Pairing of 10 active electrons in shells on a sphere's surface: quasi-spin bounds

Above two frozen levels, the model keeps five levels (l=2, l=3, l=4, l=5, l=6) at ε = 0, 3, 7, 12, 18 (in model units), with room for Ω = 5, 7, 9, 11, 13 time-reversed pairs. All 10 electrons are paired (seniority 0). With p_j pairs in level j, and S₊ = Σ S_j₊ creating a pair in any state,
H = 6 p₂ + 14 p₃ + 24 p₄ + 36 p₅ − G S₊S₋, G = 0.2.
Bound the lowest energy E in this sector.

Bounds are rounded outwards (lower ones down, upper ones up), and the terms that go into them to the safe side. Gaps come from the printed numbers, unless stated otherwise.

The levels are quasi-spins 5/2, 7/2, 9/2, 11/2, 13/2, with S_j₊S_j₋ = p_j(Ω_j − p_j + 1). The Fermi sea p = (5, 0, 0, 0, 0) gives E ≤ 0 − 0.2·(5·1) = −1. The total quasi-spin is ≤ 45/2, so its Casimir gives S₊S₋ ≤ 5·41 = 205 and E ≥ 0 − 0.2·205 = −41. The state φ that attains 205 fills each level to 1/9, and has energy (1/9)·900 − 41 ≤ 59.000.

Schur complement. The state φ draws 5 of 45 places without replacement, so its energy variance is (5·40/44)·[25200/45 − (900/45)²] ≤ 727.2728. Orthogonal to φ the quasi-spin is ≤ 43/2, so S₊S₋ ≤ 4·40 and H ≥ 0 − 0.2·160 = −32. The lower root of (59 − E)(−32 − E) = 727.2728 gives E ≥ −39.392.

Pair vibrations (RPA). Close the lowest level, with five pairs and energy 0. Let b = S_j₋/√Ω_j above and S_j₊/√Ω_j below. Then b†b is at most the number of excitations and [b, b†] ≤ 1, so Bogoliubov's sum of squares for true bosons, if stable, still bounds H from below. Give the bosons the coupling 0.176, and bound the other 0.024 of G by the Casimir. The modes solve
5/z + 7/(6 − z) + 9/(14 − z) + 11/(24 − z) + 13/(36 − z) = 1/0.176.
At z = 2.5039 the left side is at most 1.996885 + 2.002232 + 0.782875 + 0.511721 + 0.388105 < 1/0.176, so this chemical potential is stable, and the root below that is ≤ 2.5039. Its shift from the closed level gives the zero-point energy, so E ≥ 0 − (2.5039 − 0) − 0.024·205 ≥ −7.424.

Barta. No off-diagonal element of H is positive, so E is at least the least local energy Hψ/ψ of any ψ > 0. With the amplitude Π x_j^p_j on each placement of the 5 pairs, Hψ/ψ = Σ 2ε_j p_j − G[5 + (Σ p_j/x_j)(Σ (Ω_j − p_j) x_j)]. For x = 1, 0.2316, 0.1144, 0.07009, 0.04784, the five lowest of the 126 fillings p and the highest are
(0, 0, 5, 0, 0): 70 − 0.2·(5 + 43.7063·8.47171) ≥ −5.054
(0, 5, 0, 0, 0): 30 − 0.2·(5 + 21.589·7.88571) ≥ −5.049
(5, 0, 0, 0, 0): 0 − 0.2·(5 + 5·4.04371) ≥ −5.044
(0, 0, 0, 0, 5): 180 − 0.2·(5 + 104.5151·8.80451) ≥ −5.041
(0, 0, 0, 5, 0): 120 − 0.2·(5 + 71.33686·8.69326) ≥ −5.030
(2, 0, 0, 0, 3): 108 − 0.2·(5 + 64.70904·6.90019) ≥ 17.699
So E ≥ −5.054.

Cauchy–Schwarz. With weights w = 0.3728, 0.3103, 0.1439, 0.0977, 0.0753 of sum 1, S₊S₋ ≤ Σ S_j₊S_j₋/w_j, so H ≥ Σ f_j(p_j) with convex f_j:
f₁ = −(0.2/0.3728) p(6 − p), increments −2.682, −1.609, −0.536, 0.536, 1.609
f₂ = 6 p − (0.2/0.3103) p(8 − p), increments 1.488, 2.777, 4.066, 5.355, 6.645, 7.934, 9.223
f₃ = 14 p − (0.2/0.1439) p(10 − p), increments 1.491, 4.271, 7.051, 9.830, …, 23.729
f₄ = 24 p − (0.2/0.0977) p(12 − p), increments 1.482, 5.576, 9.670, 13.765, …, 42.424
f₅ = 36 p − (0.2/0.0753) p(14 − p), increments 1.471, 6.784, 12.096, 17.408, …, 65.216
The 5 smallest increments end at 1.471 (next: 1.482) and give p = (4, 0, 0, 0, 1), so E ≥ −4.2919 + 0 + 0 + 0 + 1.4714 ≥ −2.821.

The projected BCS state (S₁₊ + 0.1 S₂₊ + 0.04 S₃₊ + 0.023 S₄₊ + 0.015 S₅₊)⁵|0⟩/5! has a squared norm of about 1.51, the t⁵ coefficient of (1 + t)⁵ (1 + 0.01 t)⁷ (1 + 0.0016 t)⁹ (1 + 0.000529 t)¹¹ (1 + 0.000225 t)¹³. It has ⟨p⟩ ≈ 4.64, 0.272, 0.0569, 0.0230, 0.0116 and, from unrounded values, Σ 2ε_j⟨p_j⟩ ≤ 3.40169 and ⟨S₊S₋⟩ ≥ 28.63609, so E ≤ 3.40169 − 0.2·28.63609 ≤ −2.3255. Barta's least and greatest local energies Hψ/ψ for a converged ψ > 0 (126 components, 20 ms) give −2.4123 ≤ E ≤ −2.4122, with ⟨p⟩ ≈ 4.59, 0.302, 0.0644, 0.0256, 0.0131. That upper bound is a gain of 1.4122 on the sea, of which this projected state misses 6.1%.

The column G = 0.2 gives the gap from each lower bound above to −2.4122, as a share of that gain. The other two use their own gains, and retuned, unrounded bounds.
method | G = 0.05 | G = 0.2 | G = 0.8 | time
Casimir | 25800% | 2732% | 100% | <1 ms
Schur | 37964% | 2619% | 67% | <1 ms
bosons | 1.5% | 355% | 23% | 0.1 s
Barta | 374% | 187% | 2.5% | 20 ms
Cauchy–Schwarz | 0.051% | 29% | 16% | 50 ms